Temple's bound with a proved gap for a 12-site piece of the triangular lattice in the Hubbard model

The sites, with one orbital each, lie on a triangular grid:

   1   2   3
 4   5   6   7   8
       9      10
    11  12

The 19 nearest-neighbour bonds are 1–2–3, 4–5–6–7–8, 11–12, 1–4, 1–5, 2–5, 2–6, 3–6, 3–7, 5–9, 6–9, 7–10, 8–10, 9–11 and 9–12. The Hamiltonian is H = −t Σ hᵢⱼ + U Σ nᵢ↑nᵢ↓, where hᵢⱼ = Σσ (c†ᵢσ cⱼσ + h.c.) hops along a bond. Here t = 1 and U = 4, so energies are in units of t.

With six electrons and total spin 0, this finite lattice model has 15,730 multiplets, with energies E₀ ≤ E₁ ≤ …. We bound E₀ from both sides, using only products of the Hamiltonian with vectors.

Bounds are rounded outwards: lower ones (including Temple's ρ) down, and upper ones (the mean energies) up. Differences and percentages come from the printed numbers.

Temple's inequality says that a state with mean energy m and variance σ² gives E₀ ≥ m − σ²/(ρ − m), provided that m < ρ ≤ E₁. It follows from ⟨(H − E₀)(H − ρ)⟩ ≥ 0. A Ritz value for E₁ is an upper bound, so it can't serve as ρ. But the repulsion is positive, so no level Eⱼ falls as U grows, and at U = 0 all are known. The one-electron levels are −3.7061, −2.2768, −1.9404, −1.1639, 0, 0.3369, 1 (twice), 1.2409, 1.5557, 1.7880 and 2.1658. Listing their occupations from the lowest up, the free singlets begin:

level | occupations | energy
E₀ | 222 | −15.8466
E₁ | 2211 | −15.0701
E₂ | 2121 | −14.7337
E₃ | 2202 | −14.2936
E₄ | 2112 | −13.9572
E₅ | 22101 | −13.9062
E₆ | 2022 | −13.6208
E₇ | 21201 | −13.5698
E₈ | 221001 | −13.5693
E₉ | 1221 | −13.3044
E₁₀ | 212001 | −13.2329
E₁₁ | 22011 | −13.1297
E₁₂–E₁₃ | 2210001, 22100001 | −12.9062

The free E₁ gives ρ = −15.071, but at U = 4 the best trial state has m = −13.65256878, which is above it. So start from E₁₂ ≥ −12.907 and raise U in steps, with the start and the steps planned from the numerical low spectrum up to the final U. Eⱼ ≥ x means that at most j levels lie below x, so finding i of them in a window under x leaves at most j − i below the window, there and at all larger U. Residuals verify each value to 10⁻⁴ (0.8 s in all, without the planning).

U | known | eigenvalues found below that | conclusion
0.25 | E₁₂ ≥ −12.907 | −12.9236, −13.0314, −13.1061 | E₉ ≥ −13.107
0.55 | E₉ ≥ −13.107 | −13.1300, −13.1826, −13.2056 | E₆ ≥ −13.206
0.85 | E₆ ≥ −13.206 | −13.2169, −13.3698 | E₄ ≥ −13.370
1.2 | E₄ ≥ −13.370 | −13.3841 | E₃ ≥ −13.385
1.95 | E₃ ≥ −13.385 | −13.4021 | E₂ ≥ −13.403
3 | E₂ ≥ −13.403 | −13.4354 | E₁ ≥ −13.436

So ρ = −13.436 is valid at U = 4, whereas such a chain from E₁₀ or E₁₁ is estimated to end near −13.56 or −13.52. The trial states are Lanczos vectors grown from the free ground singlet, which has Σ⟨nᵢ↑nᵢ↓⟩ = 0.05716 + 0.05119 + 0.02764 + 0.02076 + 0.08468 + 0.05437 + 0.12899 + 2×0.03632 + 0.13396 + 2×0.08818 = 0.80775, and so m ≈ −15.8466 + 4×0.80775. The tridiagonal matrix begins with −12.62, −3.85, 2.40, 0.98, 5.59 on its diagonal and 2.95, 4.01, 6.28, 8.80 beside it. Lehmann's bound is Temple's for the vector of the same Krylov space that makes it highest. Widths are shares of the 1.04 that m gains in all.

Lanczos steps | m ≥ E₀ | σ² | ρ − m | Temple | width | Lehmann | width
0 | −12.615 | 8.73 | −0.821 | no bound | – | no bound | –
1 | −13.5178 | 1.37 | 0.0818 | −30.3 | 1614% | −29.5 | 1537%
2 | −13.611 | 0.250 | 0.175 | −15.04 | 137% | −14.82 | 116%
3 | −13.6324 | 0.135 | 0.1964 | −14.32 | 66% | −14.06 | 41%
4 | −13.6429 | 0.05525 | 0.2069 | −13.91 | 26% | −13.81 | 16%
6 | −13.650 | 0.00952 | 0.214 | −13.695 | 4.3% | −13.676 | 2.5%
8 | −13.6518 | 0.00253 | 0.2158 | −13.664 | 1.2% | −13.6579 | 0.59%
10 | −13.6522 | 0.000825 | 0.2162 | −13.6561 | 0.38% | −13.6539 | 0.16%
12 | −13.65242 | 0.000571 | 0.21642 | −13.6551 | 0.26% | −13.65315 | 0.070%
15 | −13.652537 | 0.000142 | 0.216537 | −13.65320 | 0.064% | −13.65274 | 0.020%
20 | −13.65256878 | 0.0000046 | 0.21656878 | −13.652591 | 0.0021% | −13.652580 | 0.0011%

Taking E₀ ≈ −13.65256878, after four steps the upper bound is off by 0.0097 and Temple's by 0.26. The inequality allows the admixed states to sit at ρ, 0.217 above E₀, while their typical excitation energy σ²/(m − E₀) is 0.05525/0.0097 ≈ 5.7. The numerical E₁ ≈ −13.078 in place of ρ would narrow Temple's last bracket by a factor of 2.65. Temple's last bound is −13.652591, and Lehmann's best gives −13.652580 ≤ E₀ ≤ −13.65256878. This singlet is nondegenerate, with the next at least 0.21656878 higher.